One electron on the bare nuclei of C₃H₆O₂ (SMILES CC(O)C=O)

The 11 nuclei of C₃H₆O₂ are fixed by this idealized Z-matrix, in bohr and degrees:
C1
C2 C1 2.85
O3 C2 2.7 C1 109
C4 C2 2.85 C1 110 O3 −120
O5 C4 2.3 C2 123 C1 135
H6 C1 2.05 C2 111 O3 180
H7 C1 2.05 C2 111 O3 −60
H8 C1 2.05 C2 111 O3 60
H9 C2 2.05 C1 110 H6 −60
H10 O3 1.85 C2 106 C1 −145
H11 C4 2.1 C2 116 C1 −50
One nonrelativistic electron in ℝ³ has H = −½Δ − Σ Zᵢ/rᵢ in atomic units. We enclose the deepest levels of this ion, C₃H₆O₂³⁹⁺.

Bounds are rounded outwards (lower ones down, upper ones up). Percentages come from the printed numbers.

Near a nucleus Z, the other 10 attract by Φ + U₁ + U₂ + …, where the multipole Uₗ has the angular mean square (Mₗrˡ)²/(2l+1), so M₁ is the field. Its 1s level should be near e = −Z²/2 − Φ. Distances are shown rounded, but all sums use them unrounded.
C1: Φ = 6/2.85 + 8/4.52 + 6/4.67 + 8/6.63 + 3×1/2.05 + 1/4.04 + 1/5.95 + 1/5.17 ≈ 8.439, so e ≈ −26.439. The fields, 0.74 from C2, 0.39 from O3, 0.28 from C4, 0.24 from H6 and 6 more, combine to M₁ = 1.31; M₂ = 0.265 and M₃ = 0.200.
C2: Φ = 2×6/2.85 + 8/2.7 + 8/4.53 + 3×1/4.06 + 1/2.05 + 1/3.67 + 1/4.22 ≈ 10.674, so e ≈ −28.674. The fields, 1.1 from O3, 0.74 from C1, 0.74 from C4, 0.39 from O5 and 6 more, combine to M₁ = 0.949; M₂ = 0.258 and M₃ = 0.305.
O3: Φ = 6/4.52 + 6/2.7 + 6/4.53 + 8/5.07 + 1/6.31 + 2×1/5.02 + 1/3.90 + 1/1.85 + 1/6.43 ≈ 7.960, so e ≈ −39.960. The fields, 0.82 from C2, 0.31 from O5, 0.29 from C1, 0.29 from H10 and 6 more, combine to M₁ = 1.61; M₂ = 0.365 and M₃ = 0.162.
C4: Φ = 6/4.67 + 6/2.85 + 8/4.53 + 8/2.3 + 2×1/5.15 + 1/6.47 + 1/4.01 + 1/4.36 + 1/2.1 ≈ 10.132, so e ≈ −28.132. The fields, 1.5 from O5, 0.74 from C2, 0.39 from O3, 0.28 from C1 and 6 more, combine to M₁ = 1.28; M₂ = 0.714 and M₃ = 0.362.
O5: Φ = 6/6.63 + 6/4.53 + 8/5.07 + 6/2.3 + 1/7.37 + 1/8.32 + 1/6.73 + 1/5.66 + 1/4.03 + 1/3.83 ≈ 7.504, so e ≈ −39.504. The fields, 1.1 from C4, 0.31 from O3, 0.29 from C2, 0.14 from C1 and 6 more, combine to M₁ = 1.87; M₂ = 0.560 and M₃ = 0.217.

Cutting space into disjoint balls and their exterior, with Neumann conditions, lowers every level. For a nucleus alone in a ball of radius d, the slopes of hydrogen's regular s and p solutions at Zd give floors, in units of Z²: O (d = 1) has its first two levels above −0.501×64 and −0.159×64; C (d = 0.9) has its first two levels above −0.504×36 and −0.183×36; H (d = 0.6) has no level under −2.557. In C2's ball the others attract by at most Σ Z/(distance − 0.9) ≈ 2×6/1.95 + 8/1.8 + 8/3.63 + 3×1/3.16 + 1/1.15 + 1/2.77 + 1/3.32, which rounds up to 15.3. The exterior's potential is harmonic, so it is lowest on some ball's surface. For each ball, here are that attraction, the floors under its first two levels, and the floor under the potential on its surface.
ball | others | first | second | surface
C1 | 11.7 | −29.9 | −18.3 | −18.4
C2 | 15.3 | −33.5 | −21.9 | −22.0
O3 | 11.3 | −43.4 | −21.5 | −19.3
C4 | 14.7 | −32.9 | −21.3 | −21.4
O5 | 10.8 | −42.9 | −21.0 | −18.8
H10 (the worst H) | 14.3 | −16.9 | – | −16.0
So at most 5 levels lie under ρ = −22, set by C2's surface, and the ground energy is at least −43.4, against −800 for the united atom.

With that count, Temple's lower bound lies about σ²/(−22 − e) under the energy of a trial function with variance σ². A plain 1s has σ² ≈ M₁²/Z² + 9M₂²/2Z⁴ + 45M₃²/Z⁶. The factor 1 + Σ Uₗ(1/(lZ²) + r/((l+1)Z)), over l ≤ L, cancels those multipoles and gains about 9M₁²/4Z⁴ + 15M₂²/2Z⁶ + 525M₃²/8Z⁸.
C1: σ² ≈ 1.31²/36 + 0.265²/288 + 0.200²/1037 ≈ 0.048, and with every remainder bounded it is at most 0.049, costing 0.049/4.44 = 0.011. Polarizing gains 0.0030 + 1.1×10⁻⁵ + 1.6×10⁻⁶, and leaves σ² ≤ 0.00058, 0.00015, 9.7×10⁻⁵ for L = 1, 2, 3.
C2: σ² ≈ 0.949²/36 + 0.258²/288 + 0.305²/1037 ≈ 0.025, and with every remainder bounded it is at most 0.026, costing 0.026/6.67 = 0.0039. Polarizing gains 0.0016 + 1.1×10⁻⁵ + 3.6×10⁻⁶, and leaves σ² ≤ 0.00035, 0.00015, 3.2×10⁻⁵ for L = 1, 2, 3.
O3: σ² ≈ 1.61²/64 + 0.365²/910 + 0.162²/5825 ≈ 0.041, and with every remainder bounded it is at most 0.041, costing 0.041/18.0 = 0.0023. Polarizing gains 0.0014 + 3.8×10⁻⁶ + 1.0×10⁻⁷, and leaves σ² ≤ 0.00022, 2.2×10⁻⁵, 1.7×10⁻⁵ for L = 1, 2, 3.
C4: σ² ≈ 1.28²/36 + 0.714²/288 + 0.362²/1037 ≈ 0.047, and with every remainder bounded it is at most 0.048, costing 0.048/6.13 = 0.0078. Polarizing gains 0.0028 + 8.2×10⁻⁵ + 5.1×10⁻⁶, and leaves σ² ≤ 0.0022, 0.00030, 0.00012 for L = 1, 2, 3.
O5: σ² ≈ 1.87²/64 + 0.560²/910 + 0.217²/5825 ≈ 0.055, and with every remainder bounded it is at most 0.055, costing 0.055/17.5 = 0.0031. Polarizing gains 0.0019 + 9.0×10⁻⁶ + 1.8×10⁻⁷, and leaves σ² ≤ 0.00051, 4.2×10⁻⁵, 3.0×10⁻⁵ for L = 1, 2, 3.

Lehmann's method treats the 5 functions together: if (H−λ)(H−ρ) is negative on the span of m of them, m levels lie between λ and ρ. Terms between sites are bounded by Cauchy–Schwarz. This and Ritz's upper bounds take 0.6 s of interval arithmetic. The table has each level's enclosure without polarization, its widths before rounding as L grows, and the best enclosure.
level | near | L=0 | widths at L=1, 2, 3 | best | width/Φ
1 | O3 | [−39.9624, −39.9601] | 1×10⁻⁵, 1×10⁻⁶, 8×10⁻⁷ | [−39.9615476, −39.9615467] | 1×10⁻⁵%
2 | O5 | [−39.5071, −39.5038] | 3×10⁻⁵, 2×10⁻⁶, 2×10⁻⁶ | [−39.505815, −39.505812] | 4×10⁻⁵%
3 | C2 | [−28.6778, −28.6738] | 5×10⁻⁵, 2×10⁻⁵, 5×10⁻⁶ | [−28.675446, −28.675440] | 6×10⁻⁵%
4 | C4 | [−28.1396, −28.1317] | 0.0004, 5×10⁻⁵, 2×10⁻⁵ | [−28.13466, −28.13463] | 0.0003%
5 | C1 | [−26.451, −26.439] | 0.0001, 3×10⁻⁵, 2×10⁻⁵ | [−26.44223, −26.44220] | 0.0004%

The O levels spread over at least 0.455, from O3 up to O5. The C levels spread over at least 2.23, from C2 up to C1. To more digits C1's e is in [−26.4392045, −26.4392044], so level 5 lies between 0.00299 and 0.00303 below it. The balls' −43.4 was 8.6% too low.